Inner projections for two particles on a 4-sphere, with Rydberg-dressed repulsion

Two spin-½ fermions on the surface of a 4-sphere in ℝ⁵ have H = −½(∇₁² + ∇₂²) + V, with V = 30/(1 + r⁶) along the chord r, for unit radius. E is the second level of symmetry ¹S, whose states are functions of r alone.

Bounds are rounded outwards (lower ones down, upper ones up). Gaps come from the printed numbers.

Write the state as f(r) times the free state with orbital momenta 0 and 0. On f, H = K + V, and means ⟨…⟩ have the weight r³(4 − r²) on [0, 2]. Here Krᵏ = ¼k(k + 6) rᵏ − k(k + 2) rᵏ⁻², so Kr² = −8 + 4r² and Kr³ = −15r + (27/4)r³. Its levels are 0, 4, 10, 18, … ⟨Krᵏ⟩ = 0 and ⟨r⟩ = 48/35 give ⟨r²⟩ = 2, ⟨r³⟩ = 64/21, ⟨r⁴⟩ = 24/5, ⟨r⁵⟩ = 256/33, ⟨r⁶⟩ = 64/5, ⟨r⁷⟩ = 3072/143, ⟨r⁸⟩ = 256/7, ⟨r⁹⟩ = 4096/65, ⟨r¹⁰⟩ = 768/7, ⟨r¹¹⟩ = 16384/85 and ⟨r¹²⟩ = 1024/3.

Schwarz's inequality gives V ≥ |g⟩⟨g|/⟨g²/V⟩ for any g. Choosing g = (K − ε)f makes this weaker repulsion solvable: it lifts as many of K's levels above ε as the quadratic form G = ⟨fg⟩ + ⟨g²/V⟩ has negative directions. Try f = 1 − (1/2)r², with Kf = 4 − 2r² and 1/V = (1 + r⁶)/30:
⟨f²⟩ = ⟨1 − r² + (1/4)r⁴⟩ = 1 − 2 + 6/5 = 1/5
⟨(1 + r⁶)f²⟩ = ⟨1 − r² + (1/4)r⁴ + r⁶ − r⁸ + (1/4)r¹⁰⟩ = 27/7.
So G = (9/70)(ε − 4)² − (1/5)(ε − 4), negative from 4.000 to 5.556. Hence E ≥ 5.555.

At ε = 9.99, one of two levels must be lifted:
f = 1 − 1.35r² + 0.586r³
g = 0.81 − 8.79r + 8.0865r² − 1.89864r³
⟨fg⟩ ≈ ⟨0.81 − 8.79r + 6.993r² + 10.44252r³ − 16.067715r⁴ + 7.301853r⁵ − 1.112603r⁶⟩ ≈ −0.1557
⟨g²/V⟩ ≈ ⟨0.02187 − 0.47466r + 3.012141r² − 4.8412156r³ + 3.2923191r⁴ − 1.0235568r⁵ + 0.14203113r⁶ − 0.47466r⁷ + 3.012141r⁸ − 4.8412156r⁹ + 3.2923191r¹⁰ − 1.0235568r¹¹ + 0.12016113r¹²⟩ ≈ 0.1480.
G ≈ −0.0077 < 0, so E ≥ 9.99. Bazley's projection on 2, 3, 4, 8 and 16 of K's eigenfunctions gives 9.722, 9.894, 10.235, 10.38009 and 10.380706605.

Building f from the first n of 1, r², r³, …, with Rayleigh–Ritz in the same, encloses E. Gaps are relative to V's shift of this level, about 6.38.
n | lower | upper | gap | time
3 | 9.99 | 11.37 | 22% | 0.18 s
4 | 10.346 | 10.396 | 0.78% | 0.12 s
6 | 10.3757 | 10.3812 | 0.086% | 30 ms
8 | 10.37995 | 10.38076 | 0.013% | 40 ms
12 | 10.380690 | 10.380708 | 0.00028% | 90 ms
16 | 10.38070632 | 10.38070665 | 5.2×10⁻⁶% | 0.14 s
24 | 10.38070663435 | 10.38070663442 | 1.1×10⁻⁹% | 0.33 s
So 10.38070663435 ≤ E ≤ 10.38070663442.